Boundary terms in a cluster bound for the pair-hopping model on a two-dimensional net with four-rings and three sites per cell at n = 1

Spin-½ electrons move on an infinite two-dimensional lattice with sites A, B and C in each cell. Each cell's bonds, with the far end's cell offset in brackets, are of four types:
  α: A–B
  β: A–C, B–C(1,1)
  γ: C–C(1,0)
  δ: C–C(1,1)
Coordination numbers are 2 for A and B, and 6 for C.

  H = Σ_bonds [−t T_ij − W P_ij] + Σ_sites (U/2) q_i²,

with T_ij = Σ_σ (c†_iσ c_jσ + h.c.), q_i = n_i − 1 and P_ij = c†_i↑ c†_i↓ c_j↓ c_j↑ + h.c. Here t = 1, W = 2 and U = 2. There is n = 1 electron per site, and e is the ground-state energy per site.

Take the cluster A00 B00 C00 C01 A11 C11, with sites numbered 1 to 6 in that order. Sites are named by position, so B10 is site B of cell (1,0). Which equalities between the means of equivalent operators raise its lower bound on e most, starting from equal weights?

Bounds are rounded outwards (lower ones down, upper ones up). Gaps and percentages come from the printed numbers.

Averaging a ground state over the lattice's symmetries keeps its energy and gives equivalent terms equal means. The equivalent sites are A ~ B. So if a cluster operator h has the same total coefficient, for each type of term, as one cell of H, then 3e = ⟨h⟩, which is at least the lowest level λ of h over all sectors of particle number and Sᶻ. Particle–hole symmetry makes a chemical potential unnecessary. A cluster's means refer to the lowest state of h, or to a mixture if there are several. The cluster has the bonds α 12, β 13 26 56, γ 46, δ 36. Equal weights give
  h = −(T_12 + T_36 + T_46) − (2/3)(T_13 + T_26 + T_56) + (2/3)(q_1² + q_2² + q_5²) + (1/3)(q_3² + q_4² + q_6²) − 2(P_12 + P_36 + P_46) − (4/3)(P_13 + P_26 + P_56),
and e ≥ −2.1734. The largest sector has 400 states. Some of the means that should agree are (uncertified)
  q_1² 0.645, q_2² 0.673, q_5² 0.072;
  q_3² 0.814, q_4² 0.744, q_6² 0.691;
  T_13 0.528, T_26 0.195, T_56 0.492;
  P_13 0.248, P_26 0.165, P_56 0.039.

Upper bounds come from trial states. Uncorrelated sites, filled at random so as to minimize just the on-site terms, have energy 0. A BCS state (on-site pair amplitudes up to 0.38) gives e ≤ −1.5194. Separate strips holding 9/10 of the bonds, in matrix-product states of bond dimension 120, give e ≤ −1.4447. A gap is the distance from a lower bound to −1.5194, relative to the energy 1.5194 gained over the uncorrelated sites.

If operators F and G are equivalent in the lattice, a multiple of F − G may be added to h, and the best one forces ⟨F⟩ = ⟨G⟩. We write X_ij = Σ_σ (c†_iσ c_jσ + h.c.)(n_i,−σ − ½). For the five types of operator whose means disagree most, among simple ones on up to three orbitals, imposing just the most violated relation gives
  q_2² T_46 − q_5² T_46, with mean 0.828: e ≥ −2.1495;
  q_2² − q_5², with mean 0.601: e ≥ −2.1499;
  q_1² q_3² − q_5² q_6², with mean 0.503: e ≥ −2.1478;
  q_2² q_4² − q_4² q_5², with mean 0.474: e ≥ −2.1504;
  T_13 − T_26, with mean 0.333: e ≥ −2.1644.
Each step below makes such trials and keeps the best, reoptimizing all coefficients. An arrow is a translation, and ~ another symmetry.
step | F | G | their sites | ⟨F⟩, ⟨G⟩ before | both after | lower bound | its rise as a share of the starting gap
1 | q_1² q_3² | q_5² q_6² | A00 C00 → A11 C11 | 0.548, 0.045 | 0.559 | −2.1478 | 3.9%
2 | T_56 | T_26 | A11 C11 ~ B00 C11 | 0.664, 0.194 | 0.371 | −2.1233 | 3.7%
3 | P_45 | P_24 | C01 A11 ~ B00 C01 | 0.421, 0.204 | 0.247 | −2.0884 | 5.3%
4 | q_2² T_13 | q_1² T_26 | B00 A00 C00 ~ A00 B00 C11 | 0.543, 0.272 | 0.312 | −2.0804 | 1.2%
5 | q_2 q_4 | q_4 q_5 | B00 C01 ~ C01 A11 | −0.050, −0.163 | −0.079 | −2.0762 | 0.6%
6 | q_2 q_6 | q_5 q_6 | B00 C11 ~ A11 C11 | −0.049, −0.117 | −0.072 | −2.0735 | 0.4%
7 | q_2 T_45 | q_5 T_24 | B00 C01 A11 ~ A11 B00 C01 | 0.028, −0.053 | −0.0004 | −2.0723 | 0.2%
8 | X_54 | X_24 | A11 C01 ~ B00 C01 | 0.076, −0.011 | 0.001 | −2.0712 | 0.2%
9 | q_4² | q_6² | C01 → C11 | 0.817, 0.730 | 0.708 | −2.0688 | 0.4%
10 | q_2² T_46 | q_5² T_46 | B00 C01 C11 ~ A11 C01 C11 | 0.768, 0.578 | 0.725 | −2.0660 | 0.4%
11 | X_61 | X_32 | C11 A00 ~ C00 B00 | −0.063, −0.102 | −0.068 | −2.0645 | 0.2%
12 | q_5 q_6 | q_1 q_3 | A11 C11 → A00 C00 | −0.069, −0.108 | −0.076 | −2.0627 | 0.3%

Steps 1, 3, 4, 5, 6, 7, 8, 10, 11 and 12 bring in operators that h did not contain. Rounded to three decimals, the final certificate adds to h
  0.458(q_1² q_3² − q_5² q_6²) + 0.275(T_56 − T_26) + 0.728(P_45 − P_24) + 0.115(q_2² T_13 − q_1² T_26) + 0.059(q_2 q_4 − q_4 q_5) + 0.376(q_2 q_6 − q_5 q_6) + 0.095(q_2 T_45 − q_5 T_24) + 0.052(X_54 − X_24) + 0.3(q_4² − q_6²) + 0.194(q_2² T_46 − q_5² T_46) + 0.253(X_61 − X_32) + 0.271(q_5 q_6 − q_1 q_3).
With 0, 1, 2, … electrons the lowest levels are about 3.00, 0.41, −3.26, −4.35, −6.188, −6.188, −6.188, −6.188, −6.188, −4.35, −3.26, 0.41, 3.00. The proved minimum gives e ≥ −6.1882/3 ≥ −2.0628. A separate certificate, not shown, has less rounded coefficients, and its own minimum over all particle numbers gives −2.0627.

Optimizing the weights of H's terms imposes 8 relations and gives −2.0887. Whole families, with S_i the spin at i, Y_ij = Σ_σ (c†_iσ c_jσ + h.c.)(n_i,−σ − n_j,−σ)², S_ij = ½ c†_i σ c_j + h.c. (σ being the Pauli matrices) and R_kij = c†_k↑ c†_k↓ (c_i↓ c_j↑ + c_j↓ c_i↑) + h.c., add to that:
family | more relations | lower bound | share of that gap closed
+ P_ij | 2 | −2.0695 | 3.4%
+ q_i q_j | 4 | −2.0740 | 2.6%
+ q_i² q_j² | 4 | −2.0841 | 0.8%
+ X_ij | 6 | −2.0856 | 0.5%
+ q_k T_ij | 4 | −2.0858 | 0.5%
+ q_k² S_i·S_j | 11 | −2.0861 | 0.5%
+ R_kij | 4 | −2.0864 | 0.4%
+ S_i·S_j | 4 | −2.0865 | 0.4%
+ S_k·S_ij | 4 | −2.0875 | 0.2%
+ q_k² T_ij | 7 | −2.0878 | 0.2%
+ Y_ij | 2 | −2.0880 | 0.1%
+ the families on up to two orbitals together | 22 | −2.0593 | 5.2%
+ the families on up to three orbitals together | 52 | −2.0561 | 5.7%
The first eight families' largest mismatches at the optimized weights are P_45 0.357 against P_24 0.174; q_2 q_4 −0.011 against q_4 q_5 −0.244; q_4² q_5² 0.520 against q_2² q_4² 0.473; X_54 0.015 against X_24 −0.022; q_2 T_45 0.029 against q_5 T_24 −0.073; q_2² S_4·S_5 0.016 against q_5² S_2·S_4 −0.00004; R_524 0.055 against R_245 −0.010; S_4·S_5 0.026 against S_2·S_4 0.001.
The last row took 4 s from a warm start, and the twelve chosen relations reach 94% of its gain over their starting point.

The gap 0.5367 of the best bound splits among the terms of H by the difference of their uncertified means:
term | coefficient per site | mean in the bound | in the best trial state | part of the gap
q_i² on A and B | 2/3 | 0.610 | 0.605 | −0.003
q_i² on C | 1/3 | 0.721 | 0.794 | 0.024
T_ij on α bonds | −1/3 | 1.723 | 1.645 | 0.026
P_ij on α bonds | −2/3 | 0.498 | 0.443 | 0.037
T_ij on β bonds | −2/3 | 0.393 | 0.518 | −0.083
P_ij on β bonds | −4/3 | 0.197 | 0.209 | −0.016
T_ij on γ bonds | −1/3 | 1.242 | 0.510 | 0.244
P_ij on γ bonds | −2/3 | 0.470 | 0.327 | 0.095
T_ij on δ bonds | −1/3 | 0.891 | 0.372 | 0.173
P_ij on δ bonds | −2/3 | 0.371 | 0.311 | 0.040

Result: −2.0561 ≤ e ≤ −1.5194, a gap of 35%. The lower bound comes from adding the families on up to three orbitals together, by a separate certificate that is not shown.